A moment hierarchy for spins 3/2 on a ring of 16 with third-neighbour bonds

All 16 sites have spin s = 3/2. H = Σ J Sᵢ·Sⱼ over 32 bonds:
J = 1 on 1–4, 1–14, 2–5, 2–15, 3–6, 3–16, 4–7, 5–8, 6–9, 7–10, 8–11, 9–12, 10–13, 11–14, 12–15, 13–16
J = −1 on 1–2, 1–16, 2–3, 3–4, 4–5, 5–6, 6–7, 7–8, 8–9, 9–10, 10–11, 11–12, 12–13, 13–14, 14–15, 15–16
It has 4.3×10⁹ states and 32 site symmetries. Enclose its ground-state energy E₀.

Bounds are rounded outwards (lower ones down, upper ones up), and μ is rounded up. Gaps and percentages come from the printed bounds.

Luttinger–Tisza. The matrix J has det(x − J) = x⁴(x² − 8)²(x⁴ − 8x² + 8)². Its lowest eigenvalue is about −2.8284 (2-fold), so J + μ ⪰ 0 for μ = 2.829. Then H + ½Σ μSᵢ² is a sum of squares, and E₀ ≥ −½Σ μ s(s+1) = −½(16×2.829×3.75) ≥ −84.870. With s² instead, unentangled states have ⟨H⟩ ≥ −50.922.

Or split H into solvable pieces and their symmetry images, and add up the minima. S(A) sums the spins on the sites A:
  0.5 S₁·S(4,14) ≥ −0.5×(3/2)×(3 + 1) = −3 [16 images]
  −S₁·S₂ ≥ −(3/2)×(3/2) = −2.25 [16 images]
Pairs in several pieces get their full J: 2×0.5 = 1 on 1–4 (and pairs equivalent by symmetry). So E₀ ≥ −16×3 − 16×2.25 = −84. Luttinger–Tisza's optimum would make −S₁·S₂ ≈ −2.65, below its minimum.

Matrix-product states of spin 0 keeping 10, 30, 100 and 300 multiplets (23 s) certify E₀ ≤ −54.176, −56.283, −57.086 and −57.161. From below, minimize ⟨H⟩ over moments that obey ⟨O†O⟩ ≥ 0 for O in a growing span of operators, and two commutator conditions that any ground state meets. Quadratics are Sᵢ·Sⱼ, Sᵢ×Sⱼ and the symmetric traceless tensors SᵢᵃSⱼᵇ (also with i = j). Gaps are relative to the best trial energy, −57.161:
  the identity and the 16 spins, which is Luttinger–Tisza with the best μ (8 moments, <0.1 s): E₀ ≥ −84.853, gap 48%
  + quadratics on the 32 bonds (91 moments, <0.1 s): E₀ ≥ −60.574, gap 6.0%
  + quadratics on 80 pairs within distance 2 (258 moments, 0.3 s): E₀ ≥ −60.080, gap 5.1%
  + quadratics on all 120 pairs (284 moments, 0.4 s): E₀ ≥ −59.954, gap 4.9%
  + ⟨[H, Sᵢ·Sⱼ×Sₖ]⟩ = 0 (284 moments, 0.3 s): E₀ ≥ −59.856, gap 4.7%
  + ⟨[O†, [H, O]]⟩ ≥ 0 (284 moments, 1 s): E₀ ≥ −59.288, gap 3.7%
  + Sᵢ(Sⱼ·Sₖ) and Sᵢ·Sⱼ×Sₖ on connected sites (2144 moments, 10 s): E₀ ≥ −57.912, gap 1.3%
So −3.6195 ≤ E₀/16 ≤ −3.5725. Entanglement gains at least −50.922 + 57.161 = 6.239, and the enclosure's width, 0.751, is 12% of that.

The quadratics gain 24.899 in reaching −59.954. That bound falls to −62.808 (11% of the gain lost) without Sᵢ·Sⱼ, falls to −76.031 (65% of the gain lost) without Sᵢ×Sⱼ and falls to −59.979 (under 1% of the gain lost) without the tensors.

Uncertified mean ⟨Sᵢ·Sⱼ⟩ in the last relaxation (trial state in brackets):
  distance 1: 1.35 (1.47) on 16 pairs like 1–2, −2.27 (−2.10) on 16 pairs like 1–4
  distance 2: −0.49 (−0.21) on 16 pairs like 1–3, −1.71 (−2.12) on 16 pairs like 1–5, 0.47 (0.16) on 16 pairs like 1–7
  distance 3: −0.58 (−1.24) on 16 pairs like 1–6, 0.87 (1.30) on 16 pairs like 1–8
  distance 4: 0.98 (1.75) on 8 pairs like 1–9
The pieces' gap of 47% arises as the trial state's unrounded correlations give 0.5 S₁·S(4,14) ≈ −2.10 against −3 and −S₁·S₂ ≈ −1.47 against −2.25.

With ⟨H⟩ at most the trial energy, quadratics and commutators certify that in any ground state ⟨Sᵢ·Sⱼ⟩, averaged over the 16 pairs like 1–2, is in [0.91, 1.62], out of [−3.75, 2.25]. Likewise S(S+1) ≤ 23.3, so the total spin is at most 4.